Band bottom of a base-centred orthorhombic array of quantum dots with space group Ccce

A particle in the infinite continuum has H = −∇²/(4π²) + V. The cell is spanned by perpendicular vectors of lengths 1, 0.8 and 1.25, with the extra translation (1/2, 1/2, 0). With centres in fractional coordinates, V = −25 in balls of radius 0.11 centred at (0.1, 0.1, 5/8), (0.1, 0.4, 7/8), (0.1, 0.6, 3/8), (0.1, 0.9, 1/8), (0.4, 0.1, 1/8), (0.4, 0.4, 3/8), (0.4, 0.6, 7/8) and (0.4, 0.9, 5/8); and V = 0 elsewhere. Bound its least energy E₀.

Bounds are rounded outwards (lower ones down, upper ones up), and each term in a sum's upper bound is rounded up. Percentage widths come from the printed numbers.

The balls fill f = 16×(4π/3)×0.11³ ≈ 0.089204 of the cell. So ⟨V⟩ ≈ −2.2301, its variance is σ² ≈ 50.78, and −25 ≤ E₀ ≤ −2.23. Wave vectors are listed in the reciprocal basis, so exp(2πi G·r) is periodic for integers G = (h, j, l) with h + j even, and |G|² = h² + 1.5625j² + 0.64l². The ground state is periodic, and every wave but the constant has kinetic energy t = |G|² ≥ 0.64. Temple's bound fails, since 0.64 − 25 doesn't exceed ⟨V⟩. Capping all those t at 0.64 lowers H to 0.64 + V minus 0.64 times the projector on the constant. So E is a lower bound if 0.64 + V − E is positive, with harmonic mean at least 0.64. At E = −24.42 that mean is 1/(0.089204/0.06 + 0.910796/25.06) ≈ 0.657.

The Fourier coefficients are V(G) = V f F S, where F = 3(sin x − x cos x)/x³ at x = 2π|G| × radius, and S is the mean of exp(−2πi G·r) over the centres. Let w sum |V(G)|² over a set of equivalent G, so that by Parseval the w total σ². Among the first shells, it vanishes for (0, 0, 1), (0, 0, 2), (1, 1, 0), (2, 0, 1) and (0, 0, 3). Off the constant, H ≥ t − 25, so by the Schur complement any E below −24.36 with Σ w/(t − 25 − E) ≤ ⟨V⟩ − E is a lower bound. Try E = −24.37, with F and w calculated from unrounded values:

G | count | t | x | F | S | w | w/(t − 0.63) ≤
(1, 1, 1) | 8 | 3.2025 | 1.24 | 0.855 | 0.336 | 3.290 | 1.279
(2, 0, 0) | 2 | 4 | 1.38 | 0.822 | 0.309 | 0.641 | 0.191
(1, 1, 2) | 8 | 5.1225 | 1.56 | 0.776 | −0.476 | 5.414 | 1.206

The remaining 41.435, or 82% of σ², has t ≥ 6.25 and adds at most 7.373. The total, 10.049, is under ⟨V⟩ − E ≥ 22.139, so E₀ ≥ −24.37, which beats −24.42.

In real space, cut out a ball of radius 0.156 around each dot, with a free (Neumann) wall, which can only lower the energy. These don't overlap, and H ≥ 0 between them. At E = −14.48 the radial solution sin(qr)/r has q ≈ 20.38, no node, and u′/u ≈ −25.27 at r = 0.11. The outer solution, with decay rate 23.91 and no slope at the wall, has the lower value −25.30 there. Joined, they make a positive u with Hu ≥ Eu, so E₀ ≥ −14.48, which is better than −24.37.

Now keep all waves below t = Λ, and write [g] for a function's matrix in them. Schur's bound subtracts ([V²] − [V]²)/(Λ − 25 − E) from [V]. Capping the kinetic energy at Λ replaces [V] by [1/(Λ + V − E)]⁻¹ − Λ + E, since a positive g is at least [1/g]⁻¹. Either way, E is a lower bound if t plus that matrix has no eigenvalue below E.

waves | Λ | Ritz (upper) | Schur | capped | width/(⟨V⟩ − E₀) | time
1 | 0.640 | −2.23 | −26.46 | −24.42 | 205% | 3 ms
17 | 4 | −3.94 | −26.43 | −21.48 | 162% | 4 ms
43 | 8.32 | −5.39 | −24.56 | −18.51 | 121% | 7 ms
157 | 17.6 | −10.88 | −20.13 | −15.13 | 39% | 34 ms
399 | 33.3 | −12.75 | −14.95 | −13.94 | 11% | 0.2 s
979 | 61.6 | −13.08 | −13.66 | −13.53 | 4.1% | 2.1 s

So −13.53 ≤ E₀ ≤ −13.08. The table's percentages take ⟨V⟩ − E₀ as 10.8499. From 157 waves on, the width falls about as Λ^−1.8. The Ritz state has kinetic energy 8.0, and 84% of its weight in the balls, which fill 8.9%.

Second-order perturbation theory has Σw/t ≈ 1.027 + 0.160 + 1.057, plus at most 6.630. Its energy, in [−11.11, −4.47], is provably too high.

At other strengths:

V scaled by | ⟨V⟩ | capped, one wave | E₀ from 399 waves
−1 | 2.23 | 0.05 | [0.660, 0.731]
0.25 | −0.56 | −5.68 | [−1.066, −1.013]
1 | −2.23 | −24.42 | [−13.94, −12.75]
4 | −8.92 | −99.42 | [−86.6, −79.8]